A polyomino of 13 squares in the magnetic field B = 1.5

· · ■ · ·
■ ■ ■ · ·
■ ■ ■ ■ ■
■ ■ ■ · ·
· · ■ · ·

These unit squares have the origin at the picture's lower left corner. Bound the lowest eigenvalue λ₁ of the continuum (−i∇ − A)², with curl A = B and hard walls.

Bounds, including that on |A|, are rounded outwards (lower ones down, upper ones up). Percentages come from the printed bounds.

The flux is 1.5×13/2π = 3.10 quanta. Take A = B(−0.5y + 1.2, 0.5x − 1.1).

hull corner | A/B | squared
(3, 0) | (1.2, 0.4) | 1.6
(5, 2) | (0.2, 1.4) | 2
(5, 3) | (−0.3, 1.4) | 2.05
(3, 5) | (−1.3, 0.4) | 1.85
(2, 5) | (−1.3, −0.1) | 1.7
(0, 4) | (−0.8, −1.1) | 1.85
(0, 1) | (0.7, −1.1) | 1.7
(2, 0) | (1.2, −0.1) | 1.45

So |A| ≤ 1.44B, and by the triangle inequality no √λₙ moves faster than 1.44 per unit of B. If the bound so carried for level n exceeds Ritz value n − 1, Lehmann–Goerisch restores tight lower bounds below n. Each step thus spends at least one level. At B = 0, where Lehmann–Goerisch starts the chain from Liu's bound on a higher level, 2.0641 ≤ λ₁ ≤ 2.0643. Each row carries one bound to the next field, checks it against the Ritz value below it, and encloses λ₁ there.

at the old B | new B | carried bound | Ritz | λ₁
λ₂₂ ≥ 29.54 | 0.1 | (√29.54 − 0.144)² ≥ 27.99 | λ₂₁ ≤ 27.48 | 2.065 to 2.066
λ₂₁ ≥ 27.27 | 0.17 | (√27.27 − 0.1008)² ≥ 26.22 | λ₂₀ ≤ 25.98 | 2.068 to 2.069
λ₁₉ ≥ 25.68 | 0.26 | (√25.68 − 0.1296)² ≥ 24.38 | λ₁₈ ≤ 24.17 | 2.074 to 2.075
λ₁₈ ≥ 24.01 | 0.4 | (√24.01 − 0.2016)² ≥ 22.07 | λ₁₇ ≤ 21.92 | 2.088 to 2.089
λ₁₇ ≥ 21.73 | 0.42 | (√21.73 − 0.0288)² ≥ 21.46 | λ₁₆ ≤ 21.31 | 2.090 to 2.092
λ₁₆ ≥ 21.23 | 0.56 | (√21.23 − 0.2016)² ≥ 19.41 | λ₁₅ ≤ 19.26 | 2.111 to 2.112
λ₁₃ ≥ 18.74 | 0.75 | (√18.74 − 0.2736)² ≥ 16.44 | λ₁₂ ≤ 16.37 | 2.149 to 2.150
λ₁₂ ≥ 16.30 | 0.8 | (√16.30 − 0.072)² ≥ 15.72 | λ₁₁ ≤ 15.55 | 2.160 to 2.162
λ₁₁ ≥ 15.47 | 0.88 | (√15.47 − 0.1152)² ≥ 14.57 | λ₁₀ ≤ 14.47 | 2.181 to 2.182
λ₁₀ ≥ 14.38 | 0.99 | (√14.38 − 0.1584)² ≥ 13.20 | λ₉ ≤ 13.09 | 2.211 to 2.213
λ₉ ≥ 13.03 | 1.06 | (√13.03 − 0.1008)² ≥ 12.31 | λ₈ ≤ 12.19 | 2.233 to 2.234
λ₈ ≥ 12.16 | 1.11 | (√12.16 − 0.072)² ≥ 11.66 | λ₇ ≤ 11.52 | 2.249 to 2.250
λ₇ ≥ 11.49 | 1.23 | (√11.49 − 0.1728)² ≥ 10.34 | λ₆ ≤ 10.20 | 2.290 to 2.291
λ₆ ≥ 10.13 | 1.26 | (√10.13 − 0.0432)² ≥ 9.856 | λ₅ ≤ 9.704 | 2.301 to 2.302
λ₅ ≥ 9.625 | 1.5 | (√9.625 − 0.3456)² ≥ 7.600 | λ₄ ≤ 7.024 | 2.39855 to 2.39874

After 15 steps with 1761 quintic functions (7.2 s), 2.39855 ≤ λ₁ ≤ 2.39874, a width of 0.057% of the magnetic shift, which is about 2.39874 − 2.0641 = 0.33464. Also 4.193 ≤ λ₂ ≤ 4.195 and 6.675 ≤ λ₃ ≤ 6.682. The Landau bound λ₁ ≥ B reaches 63% of λ₁, and the diamagnetic bound, which is the field-free 2.0641, reaches 86%. Uncertified, the field-free state has the position covariance C ≈ [0.330, 0; 0, 0.305], so its shift B² det C/tr C ≈ 0.357 in the best linear gauge is 1.07 times the true one.